Sharing out the kinetic energy in H₈⁷⁺ as a piece of the diamond lattice

Nuclei 1–8, each of charge 1, are fixed at (0,1,3), (1,0,2), (1,2,0), (2,1,1), (2,3,3), (3,2,2), (3,4,0) and (4,3,1), in units of 0.6/√3. An electron in ℝ³, at distances r₁, …, r₈ from them, has H = −½Δ − 1/r₁ − … − 1/r₈ in atomic units. How well do fragments of fewer than 8 nuclei bound its ground energy E from below?

Bounds are rounded outwards (lower ones down, upper ones up). Gaps, and the percentages of them closed, come from the printed bounds.

The point group C₂ makes the sites within {1,7}, {2,8}, {3,5} and {4,6} equivalent. The distances are
site | to 1 | to 2 | to 3 | to 4 | to 5 | to 6 | to 7 | to 8
1 | 0 | 0.6 | 1.15 | 0.980 | 0.980 | 1.15 | 1.8 | 1.70
2 | 0.6 | 0 | 0.980 | 0.6 | 1.15 | 0.980 | 1.70 | 1.51
3 | 1.15 | 0.980 | 0 | 0.6 | 1.15 | 0.980 | 0.980 | 1.15
4 | 0.980 | 0.6 | 0.6 | 0 | 0.980 | 0.6 | 1.15 | 0.980

If H is an average of Hamiltonians with charges on fewer sites, E is at least the average of their ground energies, since H's ground state is a trial state for each of these fragments. If each fragment's weight is shared among its images under C₂, it's enough to match the total charges 2 on {1,7}, 2 on {2,8}, 2 on {3,5} and 2 on {4,6}. Single atoms do best with charge 8 each and the weights 1/4, 1/4, 1/4 and 1/4, which gives E ≥ −32. For more sites, a search with linear programs picks weights, and charges in steps of 0.5. Beyond pairs it skips some sets of sites, favouring the most spread out. Pairs are certified in spheroidal coordinates, larger fragments by Birman–Schwinger.

With nearest-neighbour pairs:
−½Δ − 4/r₁ − 4/r₂ (sites 0.6 apart) ≥ −16.22, weight 1/2
−½Δ − 4/r₃ − 4/r₄ (sites 0.6 apart) ≥ −16.22, weight 1/2
The charges add up: (1/2)(4) = 2 on {1,7}; (1/2)(4) = 2 on {2,8}; (1/2)(4) = 2 on {3,5}; (1/2)(4) = 2 on {4,6}. So E ≥ −(1/2)(16.22) − (1/2)(16.22) ≥ −16.22.

With all pairs:
−½Δ − 4/r₁ − 4/r₈ (sites 1.70 apart) ≥ −10.47, weight 1/2
−½Δ − 4/r₃ − 4/r₆ (sites 0.980 apart) ≥ −12.86, weight 1/2
The charges add up: (1/2)(4) = 2 on {1,7}; (1/2)(4) = 2 on {2,8}; (1/2)(4) = 2 on {3,5}; (1/2)(4) = 2 on {4,6}. So E ≥ −(1/2)(10.47) − (1/2)(12.86) ≥ −11.67.

With triples:
−½Δ − 2.5/r₁ − 2.5/r₃ − 2.5/r₆ (sites 1.15, 1.15, 0.980 apart) ≥ −8.85, weight 33/85
−½Δ − 2.5/r₁ − 2.5/r₃ − 3/r₆ ≥ −9.86, weight 3/17
−½Δ − 2.5/r₁ − 2.5/r₄ − 2.5/r₈ (sites 0.980, 1.70, 0.980 apart) ≥ −8.60, weight 2/85
−½Δ − 3/r₁ − 2.5/r₄ − 3/r₈ ≥ −9.95, weight 3/17
−½Δ − 3/r₂ − 2.5/r₃ − 3/r₈ (sites 0.980, 1.51, 1.15 apart) ≥ −9.87, weight 4/17
The charges add up: (33/85)(2.5) + (3/17)(2.5) + (2/85)(2.5) + (3/17)(3) = 2 on {1,7}; (2/85)(2.5) + (3/17)(3) + (4/17)(6) = 2 on {2,8}; (33/85)(2.5) + (3/17)(2.5) + (4/17)(2.5) = 2 on {3,5}; (33/85)(2.5) + (3/17)(3) + (2/85)(2.5) + (3/17)(2.5) = 2 on {4,6}. So E ≥ −(33/85)(8.85) − (3/17)(9.86) − (2/85)(8.60) − (3/17)(9.95) − (4/17)(9.87) ≥ −9.46.

With quadruples:
−½Δ − 2.5/r₁ − 2/r₃ − 2.5/r₆ − 2/r₇ (sites 1.15, 1.15, 1.8, 0.980, 0.980, 0.980 apart) ≥ −10.10, weight 2/11
−½Δ − 1.5/r₁ − 2/r₄ − 1.5/r₅ − 2/r₈ (sites 0.980, 0.980, 1.70, 0.980, 0.980, 0.980 apart) ≥ −7.63, weight 6/11
−½Δ − 2/r₁ − 2.5/r₄ − 2/r₅ − 2.5/r₈ ≥ −10.57, weight 2/11
−½Δ − 2.5/r₂ − 2.5/r₃ − 2.5/r₅ − 2.5/r₈ (sites 0.980, 1.15, 1.51, 1.15, 1.15, 0.980 apart) ≥ −11.35, weight 1/11
The charges add up: (2/11)(4.5) + (6/11)(1.5) + (2/11)(2) = 2 on {1,7}; (6/11)(2) + (2/11)(2.5) + (1/11)(5) = 2 on {2,8}; (2/11)(2) + (6/11)(1.5) + (2/11)(2) + (1/11)(5) = 2 on {3,5}; (2/11)(2.5) + (6/11)(2) + (2/11)(2.5) = 2 on {4,6}. So E ≥ −(2/11)(10.10) − (6/11)(7.63) − (2/11)(10.57) − (1/11)(11.35) ≥ −8.96.

All 8 nuclei together, with 9 Sturmian shells each, give −8.6162 ≤ E ≤ −8.6086 in 1.9 s. Gaps are measured from −8.6086.
fragments | site sets tried | lower | gap/(−E) | previous gap closed | added time
atoms | 4 | −32 | 272% | – | –
nearest-neighbour pairs | 4 | −16.22 | 88% | 67% | 0.1 s
all pairs | 16 | −11.67 | 36% | 60% | 0.6 s
triples | 15 | −9.46 | 9.9% | 72% | 30 s
quadruples | 12 | −8.96 | 4.1% | 59% | 23 s

By weight, the chosen pairs are 1.34 apart, against 1.03 over all 28 pairs. Searching again without one pair and its equivalents takes −11.67 to −11.71 for {1,8} and −11.71 for {3,6}. The pair bound lets each fragment choose its own state, with these uncertified moments:
state | ⟨−½Δ⟩ | ⟨1/r⟩ at 1,7 | ⟨1/r⟩ at 2,8 | ⟨1/r⟩ at 3,5 | ⟨1/r⟩ at 4,6
{1,8}, charges 4, 4 | 7.55 | 2.25 | 2.25 | – | –
{3,6}, charges 4, 4 | 7.03 | – | – | 2.49 | 2.49
all 8 | 2.4 | 1.06 | 1.27 | 1.37 | 1.80
On average they pay 7.29 of kinetic energy for 19.0 of attraction, where the real state pays 2.4 for 11.0.

The nuclei repel by at least 30.36, so the −16.22 from nearest-neighbour pairs, unlike the atoms' bound, puts this geometry above −0.5, the energy of hydrogen and 7 distant bare nuclei.